A particle in a convex hexagon

The vertices are A(0, 0), B(1, 0), C(7, 1), D(7, 2), E(4, 6) and F(1, 4). Bound the lowest eigenvalue λ of the continuum −∇² with hard walls.

Bounds are rounded outwards (lower ones down, upper ones up), and mean energies are rounded up. Gaps and errors come from the printed bounds.

Each side has a linear function d that vanishes on it, and a point's distance from it is d/|∇d|.

side | function | length | value at (3, 3) | length/distance
AB | d₁ = y | 1 | 3 | 1/3
BC | d₂ = 6y + 1 − x | √37 | 16 | 37/16
CD | d₃ = 7 − x | 1 | 4 | 1/4
DE | d₄ = 34 − 4x − 3y | 5 | 13 | 25/13
EF | d₅ = 2x + 10 − 3y | √13 | 7 | 13/7
FA | d₆ = 4x − y | √17 | 9 | 17/9

The area is S = 26, the perimeter P = 20.811, and the last column adds up to Q = 8.5649. As 2d₂ + d₄ + 3d₅ = 66, the inradius is R ≤ 66/(2√37 + 5 + 3√13) ≤ 2.359. With j = 2.4048255… the first zero of J₀, the classical inequalities for convex regions give:

name | inequality | bound
Hersch | λ ≥ (π/2R)² | 0.4433
Makai | λ ≥ (πP/4S)² | 0.3952
Faber–Krahn | λ ≥ πj²/S | 0.6987
Pólya–Szegő | λ ≤ j²Q/2S | 0.9526
Pólya | λ ≤ (πP/2S)² | 1.581

Next, |∇ψ|² = (∂yψ)² + (∂xψ)². The longest chords in these directions are (11/2)×(0, 1) (between E and (4, 1/2)) and (27/4)×(1, 0) (between C and (1/4, 1)). On a chord t×v, the squared derivative along v costs at least π²/t², so λ ≥ π²(4/121 + 16/729) ≥ 0.5428.

Barta's bound is the infimum of −∇²φ/φ for a positive φ. With φ = d₁^0.1 d₂^0.9 d₃^0.1 d₄^0.9 d₅^0.5 d₆^0.6 that ratio is

0.09/d₁² + 3.33/d₂² + 0.09/d₃² + 2.25/d₄² + 3.25/d₅² + 4.08/d₆² − 1.08/(d₁d₂) + 0.54/(d₁d₄) + 0.3/(d₁d₅) + 0.12/(d₁d₆) − 0.18/(d₂d₃) + 22.68/(d₂d₄) + 18/(d₂d₅) + 10.8/(d₂d₆) − 0.72/(d₃d₄) + 0.2/(d₃d₅) + 0.48/(d₃d₆) − 0.9/(d₄d₅) + 14.04/(d₄d₆) − 6.6/(d₅d₆).

Exact Bernstein coefficients on 16 triangles show it to be at least 0.51. At (3.4, 2.9), where d = (2.9, 15, 3.6, 11.7, 8.1, 10.7), it is 0.5118. This bound is below Faber–Krahn's.

Crouzeix–Raviart elements prove λ₂ ≥ 1.76, so Temple's bound is mean − variance/(1.76 − mean). The trial states are d₁d₂d₃d₄d₅d₆ times a polynomial. The mean energy and variance below belong to the polynomial that is best for Temple, and Rayleigh's upper bound has its own.

degree | terms | mean | variance | Temple | Rayleigh | gap/Rayleigh | time
0 | 1 | 0.8454 | 0.27074 | 0.5493 | 0.8454 | 35% | 5 ms
1 | 3 | 0.8981 | 0.25005 | 0.6079 | 0.8293 | 27% | 6 ms
2 | 6 | 0.8894 | 0.2149 | 0.6425 | 0.8165 | 21% | 7 ms
4 | 15 | 0.91236 | 0.1746 | 0.7063 | 0.8073 | 13% | 10 ms
6 | 28 | 0.9141 | 0.13883 | 0.7499 | 0.8051 | 6.9% | 30 ms
8 | 45 | 0.9036 | 0.11568 | 0.7685 | 0.80444 | 4.5% | 50 ms

Lehmann–Goerisch with 976 quintic finite-element functions gives 0.8039458 ≤ λ ≤ 0.8039460. Measured from the latter, Temple's error at degree 8 is about 72 times Rayleigh's. At B, with 170.5°, ψ grows as r^1.06, but these polynomials as r².